Cluster expansion of a lattice gas on the ruby lattice: how to share the energy among clusters

The infinite ruby lattice has sites (−1,−1), (2,−1), (1,1), (3,1), (−1,2), (1,3), repeated with periods (5,0) and (0,5), with metric R² = x² + xy + y². Each site has an occupation n = 0 or 1, and H = Σ V nᵢnⱼ + Σ W nᵢnⱼnₖ − Σ μ nᵢ, counting each pair once, with couplings labelled by symmetry class. W acts on every image of the equilateral triangle (1,1), (3,1), (1,3) (1/3 per site).

class | R² | example | pairs per site
1 | 3 | (2,−1) to (1,1) | 1
2 | 4 | (1,1) to (3,1) | 1

Bound the ground-state energy per site, E₀, for (V₁, V₂, W, μ) = (5, 1, −1, 2), (−4, 3, 1, 1) and (3, −1, −1, 1).

With spatial averages θ = ⟨n⟩, P = ⟨nᵢnⱼ⟩ and T = ⟨nᵢnⱼnₖ⟩, the energy per site is E = V₁P₁ + V₂P₂ + (1/3)WT − μθ. If a cluster's energy ε averages to E over its symmetry images, then E₀ ≥ min ε. Equal shares divide each coefficient by the number of such terms in the cluster. Optimized shares, from a linear program, move weight between terms that are congruent under the lattice's symmetries. Consistent marginals also allow differences of congruent products that are not in H, which average to zero too. Every bound is checked exactly on all states. The clusters need not be nested, and a site's letter also stands for its value.

sites | cluster | terms in θ, P₁, P₂, T | states up to symmetry
6 | a (1,1), b (3,1), c (4,2), d (1,3), e (2,4), f (4,4) | 6, 2, 6, 2 | 24
7 | a (2,−1), b (4,−1), c (1,1), d (3,1), e (−1,2), f (1,3), g (−1,4) | 7, 4, 5, 1 | 72
9 | a (4,−3), b (2,−1), c (4,−1), d (1,1), e (3,1), f (4,2), g (1,3), k (2,4), l (4,4) | 9, 4, 9, 3 | 272
12 | a (4,−3), b (2,−1), c (4,−1), d (1,1), e (3,1), f (−1,2), g (4,2), k (1,3), l (−3,4), m (−1,4), o (2,4), p (4,4) | 12, 6, 12, 4 | 752

The 6-site cluster can be checked by hand. The table below lists its states up to symmetry, with their sums of the terms in θ, P₁, P₂, T, and their energies.
For (5, 1, −1, 2), equal shares for (θ, P₁, P₂, T) are (−1/3, 5/2, 1/6, −1/6), which gives ε₁ ≥ −1. Adding (1/6)(a + f) − (1/12)(b + c + d + e), which averages to 0, gives ε₁′ ≥ −5/6.
For (−4, 3, 1, 1), equal shares are (−1/6, −2, 1/2, 1/6), which gives ε₂ ≥ −11/3. Adding −(2/3)(a + f) + (1/3)(b + c + d + e), which averages to 0, gives ε₂′ ≥ −7/3.
For (3, −1, −1, 1), equal shares are (−1/6, 3/2, −1/6, −1/6), which gives ε₃ ≥ −4/3. Adding (1/6)(a + f) − (1/12)(b + c + d + e), which averages to 0, gives ε₃′ ≥ −7/6.

abcdef | sums of its terms | 6ε₁ | 12ε₁′ | 6ε₂ | 6ε₂′ | 6ε₃ | 12ε₃′
000000 | 0, 0, 0, 0 | 0 | 0 | 0 | 0 | 0 | 0
000001 | 1, 0, 0, 0 | −2 | −2 | −1 | −5 | −1 | 0
000010 | 1, 0, 0, 0 | −2 | −5 | −1 | 1 | −1 | −3
000011 | 2, 0, 1, 0 | −3 | −5 | 1 | −1 | −3 | −5
000101 | 2, 0, 0, 0 | −4 | −7 | −2 | −4 | −2 | −3
000110 | 2, 1, 0, 0 | 11 | 20 | −14 | −10 | 7 | 12
000111 | 3, 1, 1, 0 | 10 | 20 | −12 | −12 | 5 | 10
001010 | 2, 0, 1, 0 | −3 | −8 | 1 | 5 | −3 | −8
001011 | 3, 0, 3, 1 | −4 | −8 | 7 | 7 | −7 | −14
001100 | 2, 0, 0, 0 | −4 | −10 | −2 | 2 | −2 | −6
001101 | 3, 0, 1, 0 | −5 | −10 | 0 | 0 | −4 | −8
001110 | 3, 1, 1, 0 | 10 | 17 | −12 | −6 | 5 | 7
001111 | 4, 1, 3, 1 | 9 | 17 | −6 | −4 | 1 | 1
010101 | 3, 0, 1, 0 | −5 | −10 | 0 | 0 | −4 | −8
010111 | 4, 1, 2, 0 | 9 | 17 | −10 | −8 | 3 | 5
011110 | 4, 2, 2, 0 | 24 | 44 | −22 | −14 | 12 | 20
011111 | 5, 2, 4, 1 | 23 | 44 | −16 | −12 | 8 | 14
100001 | 2, 0, 0, 0 | −4 | −4 | −2 | −10 | −2 | 0
100011 | 3, 0, 1, 0 | −5 | −7 | 0 | −6 | −4 | −5
100111 | 4, 1, 2, 0 | 9 | 20 | −10 | −14 | 3 | 8
101011 | 4, 0, 3, 1 | −6 | −10 | 6 | 2 | −8 | −14
101101 | 4, 0, 2, 0 | −6 | −10 | 2 | −2 | −6 | −10
101111 | 5, 1, 4, 1 | 8 | 17 | −4 | −6 | −1 | −1
111111 | 6, 2, 6, 2 | 22 | 44 | −10 | −10 | 4 | 8

For (5, 1, −1, 2), take particles only where y ≡ 1, 4, 7, 8 mod 10 (12-site cell). Its moments (θ, P₁, P₂, T) are (1/2, 0, 1/6, 0), so E₀ ≤ −5/6. The table gives a lowest state of each cluster under equal shares, and its lower bounds. Gaps, in brackets, are relative to the ordering energy (a uniformly random configuration’s energy minus this one’s), 11/24 + 5/6 = 31/24. Consistent marginals gain nothing over optimized shares on these clusters.

sites | lowest state | equal | optimized
6 | 101011 | −1 (13%) | −5/6
7 | 1001101 | −33/35 (8.5%) | −5/6
9 | 101101011 | −1 (13%) | −5/6
12 | 101100101111 | −1 (13%) | −5/6

So E₀ = −5/6. On 6 sites equal shares pick 101011, which, averaged over the cluster's symmetries, gives ⟨b⟩ = 1/2 but ⟨a⟩ = 1, although these are congruent.

For (−4, 3, 1, 1), take vacancies only where x − y ≡ 0 mod 3 (18-site cell). Its moments are (2/3, 2/3, 1/3, 0), so E₀ ≤ −7/3. Gaps, in brackets, are relative to the ordering energy, −17/24 + 7/3 = 13/8. Consistent marginals gain nothing over optimized shares on these clusters.

sites | lowest state | equal | optimized
6 | 011110 | −11/3 (82%) | −7/3
7 | 1010111 | −88/35 (11%) | −7/3
9 | 011111110 | −3 (41%) | −7/3
12 | 011111110110 | −19/6 (51%) | −7/3

So E₀ = −7/3.

For (3, −1, −1, 1), take particles only where x ≡ 2, 4 mod 5 (6-site cell). Its moments are (1/2, 0, 1/2, 1/2), so E₀ ≤ −7/6. Gaps, in brackets, are relative to the ordering energy, −1/24 + 7/6 = 9/8. Consistent marginals gain nothing over optimized shares on these clusters.

sites | lowest state | equal | optimized
6 | 101011 | −4/3 (15%) | −7/6
7 | 0011010 | −143/105 (17%) | −7/6
9 | 111001011 | −14/9 (35%) | −7/6
12 | 111001101111 | −7/4 (52%) | −7/6

So E₀ = −7/6.

The linear programs for the two largest clusters took 0.1 s on 9 sites and 0.3 s on 12 sites.